Delsarte–Yudin bounds for 100 particles on the sphere S³ with the long-range repulsion −r^(3/2)

N = 100 classical particles lie on the unit sphere in ℝ⁴, and r is the chord between two. The energy E sums −r^(3/2) over all 4950 pairs, and E₀ is its minimum.

Bounds are rounded outwards (lower ones down, upper ones up). Gaps come from the printed bounds, and shares of the gap are rounded so that they add up.

With t = x·y = 1 − r²/2, a pair has f(t) = −(2 − 2t)^(3/4). The zonal polynomials of S³ are P₁ = t, P₂ = (4t² − 1)/3, P₃ = 2t³ − t, P₄ = (16t⁴ − 12t² + 1)/5, P₅ = (16t⁵ − 16t³ + 3t)/3, P₆ = (64t⁶ − 80t⁴ + 24t² − 1)/7, P₇ = 16t⁷ − 24t⁵ + 10t³ − t, … By the addition theorem, each structure factor S_k = 1 + (1/50) Σ_pairs P_k(t) is a sum of squares. For h = Σ c_k P_k,
E = 5000 c₀ − 50 h(1) + Σ_pairs (f − h) + 50 Σ_(k≥1) c_k S_k,
so E₀ ≥ 5000 c₀ − 50 h(1) if h ≤ f and c₁, c₂, … ≥ 0.

Where should h touch f? The uniform moments are ⟨t^j⟩ = 0, 1/4, 0, 1/8, 0, 5/64, 0, 7/128, 0, … If S₁ to S_m vanished, a particle's 99 partners would have Σ t^j = 100⟨t^j⟩ − 1 = −1, 24, −1, 23/2, −1, 109/16, −1, 143/32, −1, … up to j = m. Rule m, the Gauss or Radau quadrature for these sums, puts w partners at each root t of a polynomial. As f's derivatives are nonnegative, its Hermite interpolant there is an h ≤ f. Each has c_k ≥ 0, and proves E₀ ≥ 50 Σ w f. The last column is the rule's own 1 + Σ w P_(m+1)(t), which no real configuration can make negative. The table skips some m, and its entries are calculated from the unrounded t and w.
m | polynomial | t (w) | f(t) | lower bound | S_(m+1)
1 | 99t + 1 | −0.010 (99) | −1.695 | −8388 | −32
2 | (t + 1)(98t − 23) | −1 (19.63), 0.235 (79.37) | −2.828, −1.376 | −8237.1 | −35
3 | 95t² + 3t − 23 | −0.508 (48.93), 0.477 (50.07) | −2.289, −1.035 | −8190.5 | −18
4 | (t + 1)(138t² − 40t − 23) | −1 (6.94), −0.288 (54.58), 0.578 (37.48) | −2.828, −2.034, −0.8803 | −8180.76 | −19
7 | 56t⁴ + 8t³ − 39t² − 3t + 3 | −0.817 (13.01), −0.337 (34.42), 0.259 (35.61), 0.752 (15.96) | −2.632, −2.091, −1.343, −0.5910 | −8173.866 | −7.1
8 | (t + 1)(80t⁴ − 16t³ − 48t² + 6t + 3) | −1 (1.67), −0.700 (18.87), −0.207 (34.03), 0.336 (30.7), 0.770 (13.73) | −2.828, −2.504, −1.936, −1.236, −0.5578 | −8173.630 | −6.0
9 | 240t⁵ + 80t⁴ − 208t³ − 48t² + 33t + 3 | −0.879 (7.19), −0.546 (22.1), −0.084 (31.08), 0.395 (26.3), 0.782 (12.33) | −2.699, −2.332, −1.787, −1.154, −0.5375 | −8173.5364 | −1.8
10 | (t + 1)(480t⁵ + 80t⁴ − 400t³ − 48t² + 60t + 3) | −1 (0.71), −0.821 (9.43), −0.488 (22.15), −0.049 (29.51), 0.408 (25.12), 0.783 (12.08) | −2.828, −2.637, −2.265, −1.743, −1.136, −0.5339 | −8173.5250 | 3.9
At m = 11, 144t⁶ + 336t⁵ − 40t⁴ − 280t³ − 30t² + 42t + 3 has a root outside (−1, 1). Rule 10 has S₁₂ = 9.1, S₁₃ = −4.1, S₁₄ = −2.4, S₁₅ = 1.5, S₁₆ = 1.1.

For an explicit h of degree 7, round the nodes to −0.8, −0.8, −0.35, −0.35, 0.25, 0.25, 0.75, 0.75 (doubled where h is tangent). Calculated unrounded and shown to 6 decimals, f's divided differences are
order 0: −2.613526, −2.613526, −2.106313, −2.106313, −1.355403, −1.355403, −0.594604, −0.594604
order 1: 1.088969, 1.127142, 1.170174, 1.251516, 1.355403, 1.521599, 1.783811
order 2: 0.084827, 0.095627, 0.135571, 0.173145, 0.332392, 0.524424
order 3: 0.023999, 0.038042, 0.062624, 0.14477, 0.384064
order 4: 0.013374, 0.023412, 0.074678, 0.21754
order 5: 0.00956, 0.033075, 0.129875
order 6: 0.015171, 0.062452
order 7: 0.030504
h = −2.613526 + 1.088969(t + 0.8) + 0.084827(t + 0.8)² + 0.023999(t + 0.8)²(t + 0.35) + 0.013374(t + 0.8)²(t + 0.35)² + 0.00956(t + 0.8)²(t + 0.35)²(t − 0.25) + 0.015171(t + 0.8)²(t + 0.35)²(t − 0.25)² + 0.030504(t + 0.8)²(t + 0.35)²(t − 0.25)²(t − 0.75)
= −1.681862 + 1.261456t + 0.159462t² + 0.0646t³ + 0.022163t⁴ + 0.019938t⁵ + 0.0472t⁶ + 0.030504t⁷
= −1.635539 + 1.30666 P₁ + 0.151975 P₂ + 0.055614 P₃ + 0.025363 P₄ + 0.012318 P₅ + 0.005162 P₆ + 0.001906 P₇.
Here f − h = (t + 0.8)²(t + 0.35)²(t − 0.25)²(t − 0.75)² f⁽⁸⁾(ξ)/40320 ≥ 0, h(1) = −0.07654 and E₀ ≥ −8173.87.

Rule 10 violates S₁₃ ≥ 0. Linear programs go further, with h ≤ f proved in interval arithmetic.
degree | k > 10 held at S_k ≈ 0 | nearest shells t (w) with w ≥ 0.01, uncertified | lower bound | next S_k ≤ −0.002 (k ≤ 30) | seconds
13 | 13 | −0.038 (28.63), 0.41 (24.83), 0.784 (12.04) | −8173.5237 | S₁₄ = −5.5 | 0.07
14 | 13, 14 | 0.011 (23.25), 0.418 (23.86), 0.784 (11.94) | −8173.5210 | S₁₅ = −4.3 | 0.07
15 | 13, 14, 15 | 0.15 (13.26), 0.436 (21.04), 0.786 (11.76) | −8173.5165 | S₁₆ = −1.5 | 0.07
16 | 13, 14, 15, 16 | 0.203 (12.45), 0.445 (19.38), 0.786 (11.7) | −8173.5157 | S₁₇ = −1.8 | 0.07
30 | 13, 14, 15, 16, 17, 21, 22, 27 | 0.288 (12.57), 0.466 (15.41), 0.787 (11.57) | −8173.5127 | – | 0.1

The best of 184 numerical descents has, numerically, 100 inequivalent sites, with t from −0.95 to 0.842. Its verified energy gives −8173.5127 ≤ E₀ ≤ −8173.4864. Random positions average −8093.76, so the correlation energy (the amount that the upper bound saves) is 79.73. Relative to the correlation energy, the gap is 269% at degree 1, 80% at 2, 21% at 3, 9.1% at 4, 0.48% at 7, 0.18% at 8, 0.063% at 9, 0.048% at 10, 0.047% at 13, 0.043% at 14, 0.038% at 15, 0.037% at 16 and 0.033% at 30.

Of the remaining gap of 0.0263, Σ (f − h) supplies 54.0% (all shares are uncertified, and from unrounded values). Here the trial's pairs are assigned to the relaxed optimum's nearest shell in t, for the first 7 of 10:
r | partners, relaxed | partners, trial | share of gap
0.653 | 11.6 | 12 | 49.2%
1.034 | 15.4 | 15.9 | 1.9%
1.193 | 12.6 | 11.24 | 0.1%
1.371 | 4.56 | 6.58 | under 0.1%
1.470 | 19.6 | 17.84 | under 0.1%
1.604 | 8.87 | 7.64 | under 0.1%
1.700 | 3.43 | 7.5 | under 0.1%
The S_k supply 46.0%, with 18.6% from those that the next table leaves out. Forbidding P_k at degree 30 adds the last column to the relative gap. A 0 means zero within the solvers' tolerance.
k | c_k | relaxed S_k | trial S_k | share of gap | loss
1 | 1.31 | 0 | 1.0×10⁻¹¹ | under 0.1% | 4600%
2 | 0.153 | 0 | 1.6×10⁻⁶ | 0.1% | 216%
8 | 0.00150 | 0 | 0.022 | 6.2% | 0.38%
9 | 0.000501 | 0 | 0.14 | 13.0% | 0.10%
10 | 0 | 0.34 | 0.93 | 0% | 0
11 | 0 | 5.7 | 5.0 | 0% | 0
12 | 0 | 2.8 | 2.1 | 0% | 0
13 | 0.000147 | 0 | 0.29 | 8.1% | 0.010%

No slack term can exceed the gap, so a ground state has every r ≥ 0.18 (by interval bounds on the last f − h; the trial's least is 0.563) and S₁ ≤ 0.0263/(50c₁) ≤ 0.00041, or |Σx| ≤ 0.21.